# Aronszajn's intermediate Hamiltonians, which keep a few squares of a positive perturbation: 5 electrons in 4 orbitals of the radical [O]C=CB=O

The radical C₂H₂BO₂ (SMILES [O]C=CB=O, with its heavy atoms numbered from the left). It lies in the xy plane. Bond lengths in Å: C3–B 1.51. We keep 5 electrons in 4 localized ROHF/6-31G orbitals of the doublet, and freeze the other 30. Filled in the mean field: 1 = σ(C3–B), 2 = p(O1). Half filled: 3 = pz(C3). Empty: 4 = σ*(C3–B). The exchange integrals (pq|pq) listed below are rounded up, to keep the repulsion positive.

H = Σ h_pq E_pq + ½ Σ (pq|rs) (E_pq E_rs − δ_qr E_ps), where E_pq = a†_p↑ a_q↑ + a†_p↓ a_q↓. It is defined by these rounded integrals, in units of 5 millihartree, with h_pq = h_qp and (pq|rs) = (qp|rs) = (rs|pq). Any others are zero.
h11 = −453, h22 = −384, h33 = −364, h44 = −235, h12 = −3, h14 = −33, h24 = 1
(11|11) = 134, (11|22) = 37, (11|33) = 89, (11|44) = 123, (22|22) = 152, (22|33) = 53, (22|44) = 37, (33|33) = 93, (33|44) = 87, (44|44) = 121
(12|12) = 1, (13|13) = 9, (14|14) = 27, (23|23) = 1, (24|24) = 1, (34|34) = 5
(11|12) = −1, (11|14) = 8, (11|24) = 2, (22|12) = 1, (22|14) = 5, (22|24) = −5, (33|14) = 17, (33|24) = 1, (44|12) = −1, (44|14) = 8, (44|24) = 2
(12|14) = 1, (13|23) = 1, (13|34) = 4, (14|24) = −1

Proved bounds are rounded outwards, and the gaps between them come from the printed numbers. Means, estimates and other approximate numbers below are rounded one at a time, so a list of them can miss its exact total in the last digit, and one that shows as zero may just be small.

Let E be the lowest energy of 5 electrons in a doublet. The plan is to write H = B + V, where B's spectrum is known and V is positive, and then to keep just enough of V. We use the whole space to decide what to keep. But the proof needs V's action on only a few states, so it also works when there are infinitely many, provided that B has only finitely many levels, and no continuum, below E. Write n1 = E_11, T12 = E_12 + E_21 and so on.

## A trial state

H is small enough to diagonalize numerically, so we use the ground state and its energy to choose a short trial state, allowing up to nine configurations and 30 determinants in all. For an upper bound, mix these configurations, where |22↑0⟩ means a†_1↑ a†_1↓ a†_2↑ a†_2↓ a†_3↑ acting on the vacuum, and so on:
φ1 = |22↑0⟩
φ2 = |02↑2⟩
φ3 = |↑2↑↓⟩ − 2|↑2↓↑⟩ + |↓2↑↑⟩
The determinant |22↑0⟩ has the energy −2·453 − 2·384 − 364 + 134 + 152 + 4·37 + 2·89 + 2·53 − 2·1 − 9 − 1 = −1332. By the Slater–Condon rules, the lower triangle of ⟨φi|H + 1332|φj⟩ is
φ1: 0
φ2: 27, 423
φ3: −12, 12, 1164
Take ψ = 100 φ1 − 6 φ2 + φ3. Then ⟨ψ|H + 1332|ψ⟩ = −18552 and ⟨ψ|ψ⟩ = 10042, so E ≤ −1332 − 18552/10042 ≤ −1333.84.

## Choosing the solvable part

Taking V to be the whole repulsion would leave a lowest energy of about −2048, which is far too low. So put only the repulsion of the density's fluctuation into V. That is ½ Σ (pq|rs) δE_pq δE_rs, with each δE measured from its mean in φ1, and an exact Cholesky factorization shows that it is a sum of squares. What it leaves of H is
−1050.5 − 107.5 n1 − 30.5 n2 − 41 n3 + 95 n4 − 3 T12 − 3 T24
Squaring a_p ± a_q and its adjoint bounds each ±T_pq by n_p + n_q, by 4 − n_p − n_q, and so by 2. Use the first if φ1 has fewer than two electrons in p and q, the second if it has more, and otherwise 2. Putting those squares into V too leaves
B = −1068.5 − 104.5 n1 − 27.5 n2 − 41 n3 + 95 n4

From here on, measure energies from −1332, so that the upper bound from ψ is −1.84. With the occupations written in a row, the lowest of B's 20 doublet levels are
−55 for 2120, −41.5 for 2210, 22 for 1220, 67.5 for 2021, 81 for 2111 (two states)
Each square that we keep will have rank one, so adding it to B can lift only one level past a given energy. So a tight bound needs a square for each level of B below E. If no level lies between E and the energy of ψ, that is two squares.

## Keeping one square

Since V = H − B is positive, the Cauchy–Schwarz inequality gives V ≥ V|ψ⟩⟨ψ|V/⟨ψ|V|ψ⟩. More generally, for several states u,
V ≥ Σ V|u_j⟩ (S⁻¹)_jk ⟨u_k|V, with S_jk = ⟨u_j|V|u_k⟩,
because the difference is (1 − R)† V (1 − R), for R = Σ |u_j⟩ (S⁻¹)_jk ⟨u_k|V. Call B plus the right-hand side H′. It acts on each u just as H does, so it is best to start with a good trial state.
For the normalized ψ, V has a mean of about 38.1, and Vψ has a length of about 46.2, with 74% of its weight on 2210 and 25% on 0212, leaving out any smaller parts.

The lowest levels of H′ are now about −55.00, −1.87 and 22.00. In its lowest state, the part of V that has been left out has a mean of about 112.00.

## The second square

Let w be the lowest state of H′, normalized, and V′ the part of V that is left out. Adding a state χ to the u raises the energy of w by ⟨χ|V′|w⟩²/⟨χ|V′|χ⟩, but the lowest level can't rise past the present second one. For each new square, we evaluate that formula for every configuration of up to six determinants that the u don't already span. The leading candidates are those in the top three, either by that formula or by their weight in w. Here are the leading candidates out of 20 configurations, with computed values.

|22↑0⟩: weight 0.000 in w, raises its energy by 0.00, new lowest level −55.00
|220↑⟩: weight 0.000 in w, raises its energy by 0.00, new lowest level −55.00
|2↑20⟩: weight 1.000 in w, raises its energy by 112.00, new lowest level −1.87
2|↑↑2↓⟩ − |↑↓2↑⟩ − |↓↑2↑⟩: weight 0.000 in w, raises its energy by 1.12, new lowest level −54.34
|0↑22⟩: weight 0.000 in w, raises its energy by 5.36, new lowest level −51.04

Take χ1 = |2↑20⟩. For the normalized χ1, V has a mean of about 112.0, and Vχ1 has a length of about 116.4, with 93% of its weight on 2120 and 5.4% on 0122, leaving out any smaller parts.

The lowest levels of H′ are now about −1.87, 21.66 and 50.94. In its lowest state, the part of V that has been left out has a mean of about 0.01.
The lowest level is now within about 12% of the upper bound, which is our rule for stopping.

## Proving the bound

Completing squares in two different orders shows that the number of levels of H′ below L is the number of levels of B below L, less the number of negative eigenvalues of the Weinstein–Aronszajn matrix
W_jk = S_jk + ⟨u_j|V (B − L)⁻¹ V|u_k⟩.
Take L = −1.88, which has two levels of B below it. With the states as written, and not normalized, the lower triangle of W is about
ψ: −97.4
χ1: 0, −119
Gaussian elimination in exact arithmetic, on the unrounded matrix, gives pivots of about −97 and −119, of which two are negative. So H′ has no level below L, and E ≥ −1332 − 1.88 = −1333.88.

## Result

So −1333.88 ≤ E ≤ −1333.84 is proved for this Hamiltonian. The window is 0.04 wide (about 0.20 millihartree), against the 1.84 by which the upper bound lies below the mean-field determinant. Diagonalizing in floating point gives E ≈ −1333.86, which isn't part of the proof.

# The same method for 4 electrons in 4 orbitals of [CH₂=CHCH₂···H···H]⁻ with H1 1.32 Å from C2 and 1.01 Å from H10

The reacting complex [CH₂=CHCH₂···H···H]⁻, with H1 1.32 Å from C2 and 1.01 Å from H10, in a straight line. We keep 4 electrons in 4 localized RHF/6-31G* orbitals, and freeze the other 22. Filled in the mean field: 1 = σ(H1–C2), 2 = σ(H1–H10). Empty: 3 = σ*(C2–H1–H10), 4 = outer s(H10). Outer orbitals lie beyond the valence shells. The exchange integrals (pq|pq) listed below are rounded up, to keep the repulsion positive.

H = Σ h_pq E_pq + ½ Σ (pq|rs) (E_pq E_rs − δ_qr E_ps), where E_pq = a†_p↑ a_q↑ + a†_p↓ a_q↓. It is defined by these rounded integrals, in millihartree, with h_pq = h_qp and (pq|rs) = (qp|rs) = (rs|pq). Any others are zero.
h11 = −1487, h22 = −1303, h33 = −814, h44 = −265, h12 = −205, h13 = 111, h14 = 2, h23 = 99, h24 = 222, h34 = −106
(11|11) = 598, (11|22) = 321, (11|33) = 520, (11|44) = 288, (22|22) = 554, (22|33) = 472, (22|44) = 545, (33|33) = 617, (33|44) = 443, (44|44) = 588
(12|12) = 20, (13|13) = 113, (14|14) = 7, (23|23) = 101, (24|24) = 116, (34|34) = 63
(11|12) = 21, (11|13) = 35, (11|14) = 10, (11|23) = −98, (11|24) = −46, (11|34) = 34, (22|12) = 30, (22|13) = −85, (22|14) = −12, (22|23) = 58, (22|24) = −136, (22|34) = −61, (33|12) = 51, (33|13) = −73, (33|14) = −15, (33|23) = −68, (33|24) = −117, (33|34) = 13, (44|12) = 21, (44|13) = −75, (44|14) = −9, (44|23) = 89, (44|24) = −162, (44|34) = −93
(12|13) = −39, (12|14) = −6, (12|23) = −25, (12|24) = −12, (12|34) = 11, (13|14) = 19, (13|23) = 11, (13|24) = 30, (13|34) = −8, (14|23) = 5, (14|24) = 3, (14|34) = −8, (23|24) = −30, (23|34) = −62, (24|34) = 55

Let E be the lowest energy of 4 electrons in a singlet.

## A trial state

H is small enough to diagonalize numerically, so we use the ground state and its energy to choose a short trial state, allowing up to nine configurations and 30 determinants in all. For an upper bound, mix these configurations, where |02↑↓⟩ means a†_2↑ a†_2↓ a†_3↑ a†_4↓ acting on the vacuum, and so on:
φ1 = |2200⟩
φ2 = |0220⟩
φ3 = |2002⟩
φ4 = |2020⟩
φ5 = |↑↑↓↓⟩ + |↑↓↑↓⟩ − 2|↑↓↓↑⟩ − 2|↓↑↑↓⟩ + |↓↑↓↑⟩ + |↓↓↑↑⟩
φ6 = |02↑↓⟩ − |02↓↑⟩
φ7 = |20↑↓⟩ − |20↓↑⟩
φ8 = |↑2↓0⟩ − |↓2↑0⟩
The determinant |2200⟩ has the energy −2·1487 − 2·1303 + 598 + 554 + 4·321 − 2·20 = −3184. By the Slater–Condon rules, the lower triangle of ⟨φi|H + 3184|φj⟩ is
φ1: 0
φ2: 113, 1807
φ3: 116, 0, 2004
φ4: 101, 20, 63, 1651
φ5: −180, −114, −114, 66, 23424
φ6: 38, −370, 0, 0, −636, 4752
φ7: −60, 0, −300, −88, −738, 40, 3462
φ8: 2, −214, 0, 50, 426, −66, 24, 1858
Take ψ = 500 φ1 − 32 φ2 − 27 φ3 − 28 φ4 + 4 φ5 − 6 φ6 + 6 φ7 − 5 φ8. Then ⟨ψ|H + 3184|ψ⟩ = −5501282 and ⟨ψ|ψ⟩ = 252923, so E ≤ −3184 − 5501282/252923 ≤ −3205.7.

## Choosing the solvable part

Taking V to be the whole repulsion would leave a lowest energy of about −5737, which is far too low. So put only the repulsion of the density's fluctuation into V. That is ½ Σ (pq|rs) δE_pq δE_rs, with each δE measured from its mean in φ1, and an exact Cholesky factorization shows that it is a sum of squares. What it leaves of H is
−3588 − 18 n1 + 51.5 n2 + 723 n3 + 1014 n4 − 135.5 T12 + 46.5 T13 + 7.5 T14 + 16 T23 + 41 T24 − 114.5 T34
Squaring a_p ± a_q and its adjoint bounds each ±T_pq by n_p + n_q, by 4 − n_p − n_q, and so by 2. Use the first if φ1 has fewer than two electrons in p and q, the second if it has more, and otherwise 2. Putting those squares into V too leaves
B = −4352 + 117.5 n1 + 187 n2 + 608.5 n3 + 899.5 n4

From here on, measure energies from −3184, so that the upper bound from ψ is −21.7. With the occupations written in a row, the lowest of B's 20 singlet levels are
−559 for 2200, −137.5 for 2110, −68 for 1210, 153.5 for 2101, 223 for 1201, 284 for 2020
Each square that we keep will have rank one, so adding it to B can lift only one level past a given energy. So a tight bound needs a square for each level of B below E. If no level lies between E and the energy of ψ, that is three squares.

## Keeping one square

For the normalized ψ, V has a mean of about 525, and Vψ has a length of about 538, with 98% of its weight on 2200, leaving out any smaller parts.

The lowest levels of H′ are now about −137.5, −68.1 and −22.7. In its lowest state, the part of V that has been left out has a mean of about 950.5.

## The second square

Here are the leading candidates out of 20 configurations, with computed values.

|2200⟩: weight 0.000 in w, raises its energy by 0.0, new lowest level −137.5
|2↑↓0⟩ − |2↓↑0⟩: weight 1.000 in w, raises its energy by 950.5, new lowest level −69.4
|2↑0↓⟩ − |2↓0↑⟩: weight 0.000 in w, raises its energy by 23.4, new lowest level −132.2
|2020⟩: weight 0.000 in w, raises its energy by 23.2, new lowest level −132.2
|0220⟩: weight 0.000 in w, raises its energy by 2.2, new lowest level −136.9

Take χ1 = |2↑↓0⟩ − |2↓↑0⟩. For the normalized χ1, V has a mean of about 951, and Vχ1 has a length of about 993, with 92% of its weight on 2110, 3.2% on 2020, 2.2% on 2101 and 1.6% on 1210, leaving out any smaller parts.

The lowest levels of H′ are now about −69.4, −22.7 and 143.4. In its lowest state, the part of V that has been left out has a mean of about 958.0.

## The third square

|2200⟩: weight 0.001 in w, raises its energy by 0.6, new lowest level −69.2
|2↑0↓⟩ − |2↓0↑⟩: weight 0.000 in w, raises its energy by 4.1, new lowest level −68.6
|↑2↓0⟩ − |↓2↑0⟩: weight 0.978 in w, raises its energy by 957.9, new lowest level −22.7
|↑20↓⟩ − |↓20↑⟩: weight 0.000 in w, raises its energy by 19.9, new lowest level −65.2
|0220⟩: weight 0.000 in w, raises its energy by 17.4, new lowest level −64.9

Take χ2 = |↑2↓0⟩ − |↓2↑0⟩. For the normalized χ2, V has a mean of about 997, and Vχ2 has a length of about 1045, with 91% of its weight on 1210, 2.1% on 0220 and 1.9% on 1201, leaving out any smaller parts.

The lowest levels of H′ are now about −22.7, 139.2 and 213.3. In its lowest state, the part of V that has been left out has a mean of about 2.7.
The lowest level is now within about 12% of the upper bound, which is our rule for stopping.

## Proving the bound

Take L = −22.8, which has three levels of B below it. With the states as written, and not normalized, the lower triangle of W is about
ψ: −27569
χ1: 870, −14045
χ2: 21043, −7489, −41865
Gaussian elimination in exact arithmetic, on the unrounded matrix, gives pivots of about −27569, −14018 and −22480, of which three are negative. So H′ has no level below L, and E ≥ −3184 − 22.8 = −3206.8.

## Result

So −3206.8 ≤ E ≤ −3205.7 is proved for this Hamiltonian. The window is 1.1 millihartree wide, against the 21.7 by which the upper bound lies below the mean-field determinant. Diagonalizing in floating point gives E ≈ −3206.1, which isn't part of the proof.

# The same method for two C–H σ bonds and one empty orbital of Zn(CH₃)₃⁻

Zn(CH₃)₃⁻, trigonal planar at the metal. Bond lengths in Å: C6–H7, C6–H8 1.10. We keep 4 electrons in 5 localized RHF/def2-SVP orbitals, and freeze the other 54. Filled in the mean field: 1 = σ(C6–H7), 2 = σ(C6–H8). Empty: 3 = p(Zn), 4 = σ*(C6–H7), 5 = σ*(C6–H8). The exchange integrals (pq|pq) listed below are rounded up, to keep the repulsion positive.

H = Σ h_pq E_pq + ½ Σ (pq|rs) (E_pq E_rs − δ_qr E_ps), where E_pq = a†_p↑ a_q↑ + a†_p↓ a_q↓. It is defined by these rounded integrals, in units of 10 millihartree, with h_pq = h_qp and (pq|rs) = (qp|rs) = (rs|pq). Any others are zero.
h11 = −188, h22 = −188, h33 = −37, h44 = −106, h55 = −106, h12 = −15, h13 = 9, h14 = −15, h15 = −6, h23 = −4, h24 = −6, h25 = −16, h45 = −3
(11|11) = 67, (11|22) = 39, (11|33) = 21, (11|44) = 62, (11|55) = 41, (22|22) = 67, (22|33) = 20, (22|44) = 41, (22|55) = 62, (33|33) = 33, (33|44) = 21, (33|55) = 21, (44|44) = 63, (44|55) = 44, (55|55) = 63
(12|12) = 2, (13|13) = 1, (14|14) = 15, (15|15) = 2, (23|23) = 1, (24|24) = 3, (25|25) = 15, (34|34) = 1, (35|35) = 1, (45|45) = 3
(11|12) = 2, (11|13) = −5, (11|14) = −1, (11|15) = 1, (11|23) = 1, (11|24) = 3, (11|25) = 9, (11|45) = 1, (22|12) = 2, (22|13) = −2, (22|14) = 9, (22|15) = 3, (22|23) = 3, (22|24) = 1, (22|25) = −1, (22|34) = −1, (22|45) = 1, (33|13) = 1, (33|14) = 2, (33|25) = 2, (33|45) = −1, (44|12) = 1, (44|13) = −5, (44|23) = 1, (44|24) = 2, (44|25) = 10, (55|12) = 1, (55|13) = −2, (55|14) = 10, (55|15) = 2, (55|23) = 2, (55|34) = −1
(12|14) = 1, (12|15) = 1, (12|24) = 1, (12|25) = 1, (12|45) = 1, (13|25) = −1, (14|25) = 4, (14|34) = −2, (15|24) = 1, (15|45) = 2, (24|45) = 2, (25|34) = −1, (25|35) = 1

Let E be the lowest energy of 4 electrons in a singlet.

## A trial state

H is small enough to diagonalize numerically, so we use the ground state and its energy to choose a short trial state, allowing up to nine configurations and 30 determinants in all. For an upper bound, mix these configurations, where |2↑↓00⟩ means a†_1↑ a†_1↓ a†_2↑ a†_3↓ acting on the vacuum, and so on:
φ1 = |22000⟩
φ2 = |02020⟩
φ3 = |20002⟩
φ4 = |↑↑0↓↓⟩ + |↑↓0↑↓⟩ − 2|↑↓0↓↑⟩ − 2|↓↑0↑↓⟩ + |↓↑0↓↑⟩ + |↓↓0↑↑⟩
φ5 = |20020⟩
φ6 = |00022⟩
φ7 = |2↑↓00⟩ − |2↓↑00⟩
φ8 = |↑↑↓0↓⟩ − |↑↓↓0↑⟩ − |↓↑↑0↓⟩ + |↓↓↑0↑⟩
φ9 = |↑20↓0⟩ − |↓20↑0⟩
The determinant |22000⟩ has the energy −2·188 − 2·188 + 67 + 67 + 4·39 − 2·2 = −466. By the Slater–Condon rules, the lower triangle of ⟨φi|H + 466|φj⟩ is
φ1: 0
φ2: 15, 166
φ3: 15, 0, 168
φ4: −24, −18, −18, 2154
φ5: 3, 2, 3, 6, 226
φ6: 0, 15, 15, −24, 2, 338
φ7: 2, 0, 2, 0, 0, 0, 140
φ8: 4, 0, 4, −12, 0, 0, −2, 656
φ9: 2, 4, 0, −6, −2, 0, 0, 4, 190
Take ψ = 200 φ1 − 18 φ2 − 17 φ3 + 2 φ4 − 2 φ5 + 2 φ6 − 3 φ7 − φ8 − 2 φ9. Then ⟨ψ|H + 466|ψ⟩ = −120092 and ⟨ψ|ψ⟩ = 40699, so E ≤ −466 − 120092/40699 ≤ −468.95.

## Choosing the solvable part

Taking V to be the whole repulsion would leave a lowest energy of about −765, which is far too low. So put only the repulsion of the density's fluctuation into V. That is ½ Σ (pq|rs) δE_pq δE_rs, with each δE measured from its mean in φ1, and an exact Cholesky factorization shows that it is a sum of squares. What it leaves of H is
−424 − 19.5 n1 − 20 n2 + 26.5 n3 + 57.5 n4 + 58 n5 − 9 T12 − 2 T13 + 2 T23 − T25 − 2 T34 + T45
Squaring a_p ± a_q and its adjoint bounds each ±T_pq by n_p + n_q, by 4 − n_p − n_q, and so by 2. Use the first if φ1 has fewer than two electrons in p and q, the second if it has more, and otherwise 2. Putting those squares into V too leaves
B = −470 − 10.5 n1 − 11 n2 + 24.5 n3 + 54.5 n4 + 57 n5

From here on, measure energies from −466, so that the upper bound from ψ is −2.95. With the occupations written in a row, the lowest of B's 50 singlet levels are
−47 for 22000, −12 for 12100, −11.5 for 21100, 18 for 12010, 18.5 for 21010, 20.5 for 12001
Each square that we keep will have rank one, so adding it to B can lift only one level past a given energy. So a tight bound needs a square for each level of B below E. If no level lies between E and the energy of ψ, that is three squares.

## Keeping one square

For the normalized ψ, V has a mean of about 41.8, and Vψ has a length of about 45.3, with 93% of its weight on 22000, 3.2% on 20002 and 2.7% on 02020, leaving out any smaller parts.

The lowest levels of H′ are now about −12.00, −11.52 and −3.10. In its lowest state, the part of V that has been left out has a mean of about 81.00.

## The second square

Here are the leading candidates out of 50 configurations, with computed values.

|22000⟩: weight 0.000 in w, raises its energy by 0.00, new lowest level −12.00
|2↑↓00⟩ − |2↓↑00⟩: weight 0.000 in w, raises its energy by 1.48, new lowest level −11.99
|↑2↓00⟩ − |↓2↑00⟩: weight 1.000 in w, raises its energy by 81.00, new lowest level −11.53
|↑0↓02⟩ − |↓0↑02⟩: weight 0.000 in w, raises its energy by 2.03, new lowest level −11.52

Take χ1 = |↑2↓00⟩ − |↓2↑00⟩, which raises the energy of w the most, since we choose by that while the second level is below the upper bound. For the normalized χ1, V has a mean of about 81.0, and Vχ1 has a length of about 84.6, with 92% of its weight on 12100, 3.1% on 10102 and 1.7% on 21100, leaving out any smaller parts.

The lowest levels of H′ are now about −11.53, −3.10 and 17.97. In its lowest state, the part of V that has been left out has a mean of about 78.52.

## The third square

|22000⟩: weight 0.002 in w, raises its energy by 2.43, new lowest level −10.28
|2↑↓00⟩ − |2↓↑00⟩: weight 0.979 in w, raises its energy by 78.52, new lowest level −3.11
|20002⟩: weight 0.000 in w, raises its energy by 0.03, new lowest level −11.51
|0↑↓20⟩ − |0↓↑20⟩: weight 0.000 in w, raises its energy by 1.93, new lowest level −10.52

Take χ2 = |2↑↓00⟩ − |2↓↑00⟩. For the normalized χ2, V has a mean of about 81.5, and Vχ2 has a length of about 84.5, with 93% of its weight on 21100, 3.2% on 01120 and 1.7% on 12100, leaving out any smaller parts.

The lowest levels of H′ are now about −3.11, 17.96 and 18.49. In its lowest state, the part of V that has been left out has a mean of about 0.53.
The lowest level is now within about 12% of the upper bound, which is our rule for stopping.

## Proving the bound

Take L = −3.12, which has three levels of B below it. With the states as written, and not normalized, the lower triangle of W is about
ψ: −682
χ1: 201, −1330
χ2: 640, −393, −1441
Gaussian elimination in exact arithmetic, on the unrounded matrix, gives pivots of about −682, −1271 and −807, of which three are negative. So H′ has no level below L, and E ≥ −466 − 3.12 = −469.12.

## Result

So −469.12 ≤ E ≤ −468.95 is proved for this Hamiltonian. The window is 0.17 wide (about 1.7 millihartree), against the 2.95 by which the upper bound lies below the mean-field determinant. Diagonalizing in floating point gives E ≈ −469.01, which isn't part of the proof.